Three lower bounds compared for a hindered plane rotor

(a) A plane rotor has H = −d²/dθ² + V with V = (1/20) cos θ − (1/10) cos 2θ, on 2π-periodic functions and in units of its rotational constant. E₀ is its lowest energy. Bound E₀ by a solvable potential, by a factorization and by Temple's inequality.
(b) As in (a), with V = (1/20) cos θ − (1/5) cos 2θ.
(c) As in (a), with V = (1/20) cos θ − (1/2) cos 2θ.

Bounds are rounded outwards (lower ones down, upper ones up). Gaps, percentages and ratios of misses come from the rounded numbers as printed.

(a) The ground state has no node, so work among states even in θ. With c = cos θ ∈ [−1, 1], V = −c²/5 + c/20 + 1/10.

Without V, level n is n². Since
  V + 3/20 = −c²/5 + c/20 + 1/4 = (c + 1)(1/4 − c/5) ≥ 0
min–max gives E₀ ≥ −3/20.

For real W(θ), integrating ‖ψ′ + Wψ‖² by parts gives H = A†A + U, with A = d/dθ + W and U = V + W′ − W². As A†A ≥ 0, E₀ ≥ inf U, and a number lies under U if the difference can be written with no negative term. With W = (bc + a) sin θ, U = b²c⁴ + 2abc³ + (a² − b² + 2b − 1/5)c² + (−2ab + a + 1/20)c − a² − b + 1/10, and inf U is largest near a = −0.0539 and b = 0.0985. For W = (c/10 − 4/75) sin θ,
  W′ = c²/5 − 4c/75 − 1/10 and W² = −c⁴/100 + 4c³/375 + 161c²/22500 − 4c/375 + 16/5625
  U = c⁴/100 − 4c³/375 − 161c²/22500 + 11c/1500 − 16/5625
  U + 7/1000 = (1/100)(c² − 8c/15 − 3/5)² + (1/500)(c + 7/30)² + 67/150000 ≥ 0
so E₀ ≥ −7/1000 = −0.007.

Let E₁ be the next level in this sector. Without V, level n is n². Since
  V + 3/20 = −c²/5 + c/20 + 1/4 = (c + 1)(1/4 − c/5) ≥ 0
min–max gives E₁ ≥ 1 − 3/20 = 17/20 > 4/5. If E₁ ≥ ρ, then (H − E₀)(H − ρ) ≥ 0, so a state of mean energy η < ρ and variance σ² gives Temple's bounds η − σ²/(ρ − η) ≤ E₀ ≤ η.

For ψ = 1, (H − 1/10)ψ = c/20 − c²/5. Averaging over the normalized measure, ⟨cⁿ⁺²⟩/⟨cⁿ⟩ = (n + 1)/(n + 2) and odd moments vanish, so ⟨c²⟩ = 1/2 and ⟨c⁴⟩ = 3/8. Then
  (ψ, (H − 1/10)ψ) = ⟨−c²/5 + c/20⟩ = −1/10
  ‖(H − 1/10)ψ‖² = ⟨c⁴/25 − c³/50 + c²/400⟩ = 3/200 + 1/800 = 13/800
so η = 1/10 − 1/10 = 0 and σ² = 13/800 − (1/10)² = 1/160. Thus E₀ ≥ −(1/160)/(4/5) = −1/128 > −0.0079.

So −0.0070 ≤ E₀ ≤ 0.0000, a gap of 4.8% of the zero-point energy (0.147). Numerically (uncertified) E₀ ≈ −0.00260. On the same scale the lower bounds −0.1500, −0.0070 and −0.0079 miss it by 100%, 3.0% and 3.6%, and the upper by 1.8%. Here the factorization comes 0.0053/0.0044 ≈ 1.2 times closer than Temple's inequality.

(b) With c = cos θ ∈ [−1, 1], V = −2c²/5 + c/20 + 1/5.

Without V, level n is n². Since
  V + 1/4 = −2c²/5 + c/20 + 9/20 = (c + 1)(9/20 − 2c/5) ≥ 0
min–max gives E₀ ≥ −1/4.

With W = (bc + a) sin θ, U = b²c⁴ + 2abc³ + (a² − b² + 2b − 2/5)c² + (−2ab + a + 1/20)c − a² − b + 1/5, and inf U is largest near a = −0.0595 and b = 0.196. For W = (c/5 − 3/50) sin θ,
  W′ = 2c²/5 − 3c/50 − 1/5 and W² = −c⁴/25 + 3c³/125 + 91c²/2500 − 3c/125 + 9/2500
  U = c⁴/25 − 3c³/125 − 91c²/2500 + 7c/500 − 9/2500
  U + 2/125 = (1/25)(c² − 3c/10 − 1/2)² + (c/500 + 3/1250) ≥ 0
so E₀ ≥ −2/125 = −0.016.

Without V, level n is n². Since
  V + 1/4 = −2c²/5 + c/20 + 9/20 = (c + 1)(9/20 − 2c/5) ≥ 0
min–max gives E₁ ≥ 1 − 1/4 = 3/4.

For ψ = 1, (H − 1/5)ψ = c/20 − 2c²/5. Averaging over the normalized measure, ⟨cⁿ⁺²⟩/⟨cⁿ⟩ = (n + 1)/(n + 2) and odd moments vanish, so ⟨c²⟩ = 1/2 and ⟨c⁴⟩ = 3/8. Then
  (ψ, (H − 1/5)ψ) = ⟨−2c²/5 + c/20⟩ = −1/5
  ‖(H − 1/5)ψ‖² = ⟨4c⁴/25 − c³/25 + c²/400⟩ = 3/50 + 1/800 = 49/800
so η = 1/5 − 1/5 = 0 and σ² = 49/800 − (1/5)² = 17/800. Thus E₀ ≥ −(17/800)/(3/4) = −17/600 > −0.0284.

So −0.0160 ≤ E₀ ≤ 0.0000, a gap of 6.6% of the zero-point energy (0.244). Numerically (uncertified) E₀ ≈ −0.00644. On the same scale the lower bounds −0.2500, −0.0160 and −0.0284 miss it by 100%, 3.9% and 9.0%, and the upper by 2.6%. Here the factorization comes 0.02196/0.00956 ≈ 2.3 times closer than Temple's inequality.

(c) With c = cos θ ∈ [−1, 1], V = −c² + c/20 + 1/2.

Without V, level n is n². Since
  V + 11/20 = −c² + c/20 + 21/20 = (c + 1)(21/20 − c) ≥ 0
min–max gives E₀ ≥ −11/20.

With W = (bc + a) sin θ, U = b²c⁴ + 2abc³ + (a² − b² + 2b − 1)c² + (−2ab + a + 1/20)c − a² − b + 1/2, and inf U is largest near a = −0.0741 and b = 0.467. For W = (12c/25 − 2/25) sin θ,
  W′ = 24c²/25 − 2c/25 − 12/25 and W² = −144c⁴/625 + 48c³/625 + 28c²/125 − 48c/625 + 4/625
  U = 144c⁴/625 − 48c³/625 − 33c²/125 + 117c/2500 + 17/1250
  U + 7/100 = (144/625)(c² − c/6 − 7/12)² + (c + 1)(9/2500 − c/625) + 1/625 ≥ 0
so E₀ ≥ −7/100 = −0.07.

Without V, level n is n². Since
  V + 11/20 = −c² + c/20 + 21/20 = (c + 1)(21/20 − c) ≥ 0
min–max gives E₁ ≥ 1 − 11/20 = 9/20 > 7/16.

For ψ = 1, (H − 1/2)ψ = c/20 − c². Averaging over the normalized measure, ⟨cⁿ⁺²⟩/⟨cⁿ⟩ = (n + 1)/(n + 2) and odd moments vanish, so ⟨c²⟩ = 1/2 and ⟨c⁴⟩ = 3/8. Then
  (ψ, (H − 1/2)ψ) = ⟨−c² + c/20⟩ = −1/2
  ‖(H − 1/2)ψ‖² = ⟨c⁴ − c³/10 + c²/400⟩ = 3/8 + 1/800 = 301/800
so η = 1/2 − 1/2 = 0 and σ² = 301/800 − (1/2)² = 101/800. Thus E₀ ≥ −(101/800)/(7/16) = −101/350 > −0.289.

So −0.070 ≤ E₀ ≤ 0.000, a gap of 14% of the zero-point energy (0.517). Numerically (uncertified) E₀ ≈ −0.0328. On the same scale the lower bounds −0.550, −0.070 and −0.289 miss it by 100%, 7.2% and 50%, and the upper by 6.3%. Here the factorization comes 0.2562/0.0372 ≈ 6.9 times closer than Temple's inequality.